The lowest δ level of charges 3 and −1 at R = 2.3, by local energies

In atomic units and in the 3D continuum, one electron has h = −∇²/2 − 3/r₁ + 1/r₂, with the two centres fixed 2.3 apart. Bound its lowest energy E with angular momentum 2 about the axis.

Final and intermediate bounds are rounded outwards (lower ones down, upper ones up), with their coefficients and those of P rounded in the safe direction. Gaps come from the printed bounds.

1. One centre. Dropping 1/r₂ leaves an atom, whose lowest level here has n = 3: E ≥ −3²/18 = −0.5.

2. Separation. Put ξ = (r₁ + r₂)/2.3, η = (r₂ − r₁)/2.3, x = (1 − η)/2 and ψ = ρ²e^(2iφ)·(ξ + c)^σ·e^(βη − pξ)P(x), with σ = 4.6/(2p) − 3. Then hψ/ψ + 2p²/2.3² = (GP/P − f)/(2r₁r₂), where y = 1/(ξ + c),
f = σ[2pc + σ + 5 − 2(p(c² − 1) + c(σ + 2))y + (σ − 1)(c² − 1)y²] and GP = x(1 − x)(4(p² − β²)P + 4βP′ − P″) + (1 − 2x)((6β − 9.2)P − 3P′).
By Barta's inequality, P > 0 and GP ≥ P·max f prove that h, at angular momentum 2, is at least −2p²/R², with R the distance between the centres. P comes from the power series, and a polynomial is nonnegative on [0, 1] if its coefficients' running sums are. Here ρ and φ are cylindrical coordinates.
At p = 0.88, σ = 4.6/1.76 − 3 ≈ −0.38636, and c = 0.6 gives f ≤ −2.190 + 0.313y − 0.342y² ≤ −2.118 for 0 < y ≤ 1/1.6.
With β = 1.2, P = 1 has GP + 2.118P = 0.118 + 1.3376x + 2.6624x², with running sums 0.118, 1.4556, 4.118.
So E ≥ −2·0.88²/2.3² ≥ −0.292779.
At p = 0.837, σ = 4.6/1.674 − 3 ≈ −0.25209, and c = 0.5 gives f ≤ −1.4079 + 0.1242y − 0.2367y² ≤ −1.3916 for 0 < y ≤ 1/1.5.
With β = 1, P = 1 − 0.603x has GP + 1.3916P = 0.0006 + 0.2627412x + 0.472751572x² − 0.722227572x³, with running sums 0.0006, 0.2633412, 0.736092772, 0.0138652.
So E ≥ −2·0.837²/2.3² ≥ −0.264866.
At p = 0.833, σ = 4.6/1.666 − 3 ≈ −0.23890, and c = 0.5 gives f ≤ −1.3364 + 0.1223y − 0.2219y² ≤ −1.3195 for 0 < y ≤ 1/1.5.
With β = 1.2, P = 1 − 0.23x − 0.17x² has GP + 1.3195P = 0.0095 + 0.048071x − 0.04144888x² + 0.77293336x³ − 0.50735548x⁴, with running sums 0.0095, 0.057571, 0.01612212, 0.78905548, 0.2817.
So E ≥ −2·0.833²/2.3² ≥ −0.262340.
At p = 0.8302, σ = 4.6/1.6604 − 3 ≈ −0.22958, and c = 0.5 gives f ≤ −1.28580 + 0.12056y − 0.21171y² ≤ −1.26863 for 0 < y ≤ 1/1.5.
With β = 0.9, P = 1 − 0.8438x + 0.144x² + 0.0136x³ has GP + 1.26863P = 0.00003 + 0.000418166x − 0.000229421408x² + 0.019275004448x³ + 0.019472567936x⁴ + 0.006569777024x⁵, with running sums 0.00003, 0.000448166, 0.000218744592, 0.01949374904, 0.038966316976, 0.045536094.
So E ≥ −2·0.8302²/2.3² ≥ −0.260580.

3. A trial state. Take ρ²e^(2iφ)·e^(−0.88ξ)Y with Y = 1 + 1.6η + η². The volume element is (ξ² − η²)dξ dη. So for charges Z₁ and Z₂ and a decay rate w in ξ, ⟨h⟩ = 2⟨w²(ξ² − 1) + (1 − η²)Y′²/Y² − R(Z₁ + Z₂)ξ − R(Z₁ − Z₂)η⟩/(R²⟨ξ² − η²⟩), with separate averages over ξ and η. The prefactor is harmonic, so it only changes the weights. The weight (ξ² − 1)²e^(−1.76ξ) on ξ > 1 gives ⟨ξ⟩ ≈ 3.267853 and ⟨ξ²⟩ ≈ 12.14041. Also
Y² = 1 + 3.2η + 4.56η² + 3.2η³ + η⁴ and (1 − η²)Y′² = 2.56 + 6.4η + 1.44η² − 6.4η³ − 4η⁴.
The weight (1 − η²)²Y² has mean 7136/7875 on |η| < 1, and gives ⟨η⟩ = 80/223, ⟨η²⟩ = 551/2453 and ⟨(1 − η²)Y′²/Y²⟩ = 338/223. So
⟨h⟩ ≈ 2(0.88²·11.14041 + 1.515695 − 4.6·3.267853 − 9.2·0.3587444)/(2.3²(12.14041 − 0.2246229)), and ⟨h⟩ ≤ −0.259849.

Result: −0.260580 ≤ E ≤ −0.259849. Relative to the trial state's total binding, 0.259849, the gaps are 92.4% (one centre), 12.7% (P of degree 0), 1.9% (P of degree 1), 0.96% (P of degree 2) and 0.28% (P of degree 3). Numerical separation gives −0.260413 (uncertified), 0.000167 above the lower bound and 0.000564 below the upper. At p = 0.8302, the best functions of ξ and η would have max f ≈ −1.270430 and min GP/P ≈ −1.265233 (uncertified), where the proof has −1.26863 for both.
With the centres' own energy −3/2.3, the total lies between −1.564928 and −1.564196, at least 1.064196 below the separated limit −1/2.

Second case. One electron has h = −∇²/2 − 3/r₁ + 1/r₂, with the two centres fixed 5.6 apart.

1. One centre. As in the last case.

2. Separation. Put ξ = (r₁ + r₂)/5.6, η = (r₂ − r₁)/5.6, x = (1 − η)/2 and ψ = ρ²e^(2iφ)·(ξ + c)^σ·e^(βη − pξ)P(x), with σ = 11.2/(2p) − 3. Then hψ/ψ + 2p²/5.6² = (GP/P − f)/(2r₁r₂), where y = 1/(ξ + c),
f = σ[2pc + σ + 5 − 2(p(c² − 1) + c(σ + 2))y + (σ − 1)(c² − 1)y²] and GP = x(1 − x)(4(p² − β²)P + 4βP′ − P″) + (1 − 2x)((6β − 22.4)P − 3P′).
At p = 2.42, σ = 11.2/4.84 − 3 ≈ −0.68595, and c = 0.8 gives f ≤ −5.615 + 0.247y − 0.416y² ≤ −5.578 for 0 < y ≤ 1/1.8.
With β = 2.9, P = 1 has GP + 5.578P = 0.578 − 0.2144x + 10.2144x², with running sums 0.578, 0.3636, 10.578.
So E ≥ −2·2.42²/5.6² ≥ −0.373495.
At p = 2.36, σ = 11.2/4.72 − 3 ≈ −0.62712, and c = 0.8 gives f ≤ −5.110 + 0.312y − 0.367y² ≤ −5.043 for 0 < y ≤ 1/1.8.
With β = 2.5, P = 1 − 0.8x has GP + 5.043P = 0.043 + 1.164x + 1.05888x² − 2.17728x³, with running sums 0.043, 1.207, 2.26588, 0.0886.
So E ≥ −2·2.36²/5.6² = −3481/9800 ≥ −0.355205.
At p = 2.335, σ = 11.2/4.67 − 3 ≈ −0.60171, and c = 0.79 gives f ≤ −4.8664 + 0.2731y − 0.3622y² ≤ −4.8149 for 0 < y ≤ 1/1.79.
With β = 2.8, P = 1 − 0.262x − 0.332x² has GP + 4.8149P = 0.0009 + 0.0041962x + 0.2293414x² + 4.386977x³ − 3.1709652x⁴, with running sums 0.0009, 0.0050962, 0.2344376, 4.6214146, 1.4504494.
So E ≥ −2·2.335²/5.6² ≥ −0.347719.
At p = 2.33, σ = 11.2/4.66 − 3 ≈ −0.59657, and c = 0.79 gives f ≤ −4.8231 + 0.2779y − 0.3580y² ≤ −4.7691 for 0 < y ≤ 1/1.79.
With β = 3, P = 1 + 0.123x − 0.404x² − 0.225x³ has GP + 4.7691P = 0.0001 + 0.0069993x + 0.0077024x² + 0.0856313x³ + 3.5630924x⁴ − 3.21399x⁵, with running sums 0.0001, 0.0070993, 0.0148017, 0.100433, 3.6635254, 0.4495354.
So E ≥ −2·2.33²/5.6² ≥ −0.346231.

3. A trial state. Take ρ²e^(2iφ)·e^(−2.54ξ)Y with Y = 1 + 3.6η + 8η² + 7η³. The weight (ξ² − 1)²e^(−5.08ξ) on ξ > 1 gives ⟨ξ⟩ ≈ 1.685476 and ⟨ξ²⟩ ≈ 2.990720. Also
Y² = 1 + 7.2η + 28.96η² + 71.6η³ + 114.4η⁴ + 112η⁵ + 49η⁶ and (1 − η²)Y′² = 12.96 + 115.2η + 394.24η² + 556.8η³ + 33.8η⁴ − 672η⁵ − 441η⁶.
The weight (1 − η²)²Y² has mean about 6.210863 on |η| < 1, and gives ⟨η⟩ = 19815/33626, ⟨η²⟩ ≈ 0.3923612 and ⟨(1 − η²)Y′²/Y²⟩ ≈ 5.267680. So
⟨h⟩ ≈ 2(2.54²·1.99072 + 5.267680 − 11.2·1.685476 − 22.4·0.5892762)/(5.6²(2.990720 − 0.3923612)), and ⟨h⟩ ≤ −0.342791.

Result: −0.346231 ≤ E ≤ −0.342791. Relative to the trial state's total binding, 0.342791, the gaps are 45.9% (one centre), 9.0% (P of degree 0), 3.6% (P of degree 1), 1.4% (P of degree 2) and 1.0% (P of degree 3). Numerical separation gives −0.345769 (uncertified). At p = 2.33, the best functions of ξ and η would have max f ≈ −4.77073 and min GP/P ≈ −4.75213 (uncertified), where the proof has −4.7691 for both.
With the centres' own energy −3/5.6, the total lies between −0.881946 and −0.878505, at least 0.378505 below the separated limit −1/2.